Cutting octacene into fragments: lower bounds in the Hubbard model

The molecule is C₃₄H₂₀, with the SMILES c1ccc2cc3cc4cc5cc6cc7cc8ccccc8cc7cc6cc5cc4cc3cc2c1. Its 34 carbons, numbered in that order, have one π orbital each, and the 41 bonds are 1–2–…–34, 1–34, 4–33, 6–31, 8–29, 10–27, 12–25, 14–23 and 16–21. The Hamiltonian is H = −t Σ hᵢⱼ + U Σ nᵢ↑nᵢ↓, where hᵢⱼ = Σσ (c†ᵢσ cⱼσ + h.c.) hops along a bond. Here t = 1 and U = 2, so energies are in units of t.

We bound E₀, the lowest energy of this finite lattice model with 34 π electrons, using interacting pieces of at most six atoms.

Bounds are rounded outwards (lower ones down, upper ones up, after a tiny safety margin that can shift even round values), unless marked “about”. Gaps and percentages come from the printed numbers.

From above, the best determinant found, which breaks spin symmetry with |n↑ − n↓| up to 0.40, gives −30.609 and a matrix-product state of bond dimension 300 gives E₀ ≤ −32.637, with a hopping energy of −45.1. For a lower bound, put xᵢ = nᵢ − 1 and qᵢ = xᵢ²/2. Since Σxᵢ = 0, the on-site terms equal 2Σqᵢ. If H is cut into pieces, E₀ is at least the sum of their lowest eigenvalues, each taken over all electron numbers N and spins S (Anderson's bound).

Start with the stars (an atom and its neighbours). Each term is shared equally among those of the 34 pieces that contain it. Like pieces share a row.

piece | how many | N, S | energy ≥
−(1/2)(h₁₂ + h₂₃) + (2/3)(q₁ + q₂ + q₃) | 4 | 3, 1/2 | −1.0513
−(1/2)(h₁,₃₄ + h₃₃,₃₄) + (2/3)(q₁ + q₃₄) + (1/2)q₃₃ | 4 | 3, 1/2 | −1.0743
−(1/2)(h₃₄ + h₄₅ + h₄,₃₃) + (2/3)(q₃ + q₅) + (1/2)(q₄ + q₃₃) | 14 | 4, 1 | −1.3877
−(1/2)(h₄₅ + h₅₆) + (1/2)(q₄ + q₆) + (2/3)q₅ | 12 | 3, 1/2 | −1.0971

So E₀ ≥ −4×1.0513 − 4×1.0743 − 14×1.3877 − 12×1.0971 = −41.0954. The pieces' ground states disagree: ⟨h₃₄⟩ is 1.11 in {3, 4, 5, 33} but 1.41 in {2, 3, 4} (the symmetry-averaged trial state has 1.00), and ⟨q₄⟩ is 0.118 in {4, 32, 33, 34} but 0.218 in {3, 4, 5, 33} (the trial state has 0.197). Moving a little of a term to the piece where it contributes the higher energy raises the sum.

The next table tunes the shares, then adds a free-electron piece that spans the whole graph (its minimum is −Σ|one-electron levels|), and then lets overlapping pieces trade terms Sᵢ·Sⱼ, xᵢxⱼ and longer hops that cancel in the sum.

pieces | how many | atoms in each | equal | tuned | free piece | trades | gap/hopping energy | seconds
bonds | 41 | 2 | −66.77 | −66.75 | −43.83 | −43.83 | 25% | 1.6
stars | 34 | 3–4 | −41.10 | −37.39 | −37.15 | −36.97 | 9.6% | 2.6
connected triples | 62 | 3 | −45.70 | −43.44 | −39.34 | −39.27 | 15% | 5.6
hexagons | 8 | 6 | −40.23 | −40.21 | −37.76 | −37.37 | 10% | 6.7
connected sets of four | 104 | 4 | −45.75 | −37.27 | −37.02 | −35.87 | 7.2% | 28
bonds with all their neighbours | 41 | 4–6 | −40.87 | −36.46 | −36.31 | −34.31 | 3.7% | 59

For the bonds with all their neighbours, the three steps remove 54%, 2% and 24% of the equal shares' gap. The stars end above the hexagons, although the latter have up to six atoms. Without the free piece, the tuned bonds do worse than simply dropping U, which gives about −47.38.

Here is a whole certificate on the bonds with all their neighbours, with the shares from the column “tuned” rounded. 10 pieces are left with no terms. Copies are images under the symmetries of H. A piece's slack is its mean in the symmetry-averaged trial state less its bound.

piece | copies | N, S | energy ≥ | slack
−0.05h₁₂ − 0.1h₂₃ + 0.05q₁ + 0.2q₂ + 0.15q₃ | 4 | 3, 1/2 | −0.150 | 0.026
−0.9h₁₂ − 0.55(h₁,₃₄ + h₂₃) + 1.7(q₁ + q₂) + 0.3(q₃ + q₃₄) | 2 | 4, 0 | −1.977 | 0.167
−0.35h₁,₃₄ − 0.5h₄,₃₃ − 0.85h₃₂,₃₃ − h₃₃,₃₄ + 0.05q₁ − 0.1q₄ + 0.65q₃₂ + 2.15q₃₃ + 1.55q₃₄ | 4 | 4, 0 or 6, 0 | −2.411 | 0.249
−0.15h₄₅ − 0.8h₅₆ − 0.7h₆₇ − 0.4h₆,₃₁ − 0.05(q₄ + q₃₁) + 1.3q₅ + 1.65q₆ + 0.4q₇ | 4 | 5, 1/2 | −1.799 | 0.198
−0.2(h₅₆ + h₆₇) − 0.1h₆,₃₁ − 0.05h₇₈ + 0.05q₅ + 0.45q₆ + 0.35q₇ | 4 | 5, 1/2 | −0.496 | 0.063
−0.1h₆₇ − 0.6h₇₈ − 0.5h₈₉ − 0.3h₈,₂₉ − 0.05(q₆ + q₂₉) + 1.1q₇ + 1.3q₈ + 0.25q₉ | 4 | 4, 0 or 6, 0 | −1.285 | 0.146
−0.35h₇₈ − 0.4h₈₉ − 0.2h₈,₂₉ − 0.05h₉,₁₀ + 0.15q₇ + 0.8q₈ + 0.65q₉ − 0.05q₁₀ | 4 | 5, 1/2 | −0.882 | 0.096
−0.1h₈₉ − 0.5h₉,₁₀ − 0.45h₁₀,₁₁ − 0.25h₁₀,₂₇ − 0.05(q₈ + q₂₇) + 0.9q₉ + 1.05q₁₀ + 0.2q₁₁ | 4 | 4, 0 or 6, 0 | −1.153 | 0.134
0.1(q₁₀ + q₂₇) | 1 | 2, 0 or 2, 1 | −0.001 | 0.040

So E₀ ≥ −4×0.150 − 2×1.977 − 4×2.411 − 4×1.799 − 4×0.496 − 4×1.285 − 4×0.882 − 4×1.153 − 0.001 = −36.659. The slacks of all copies add up to 4.022, which is this certificate's gap, and 25% of that lies in the piece on {1, 4, 32, 33, 34} and its images. The best entry in the table of all the cuts gives −34.31 ≤ E₀ ≤ −32.637.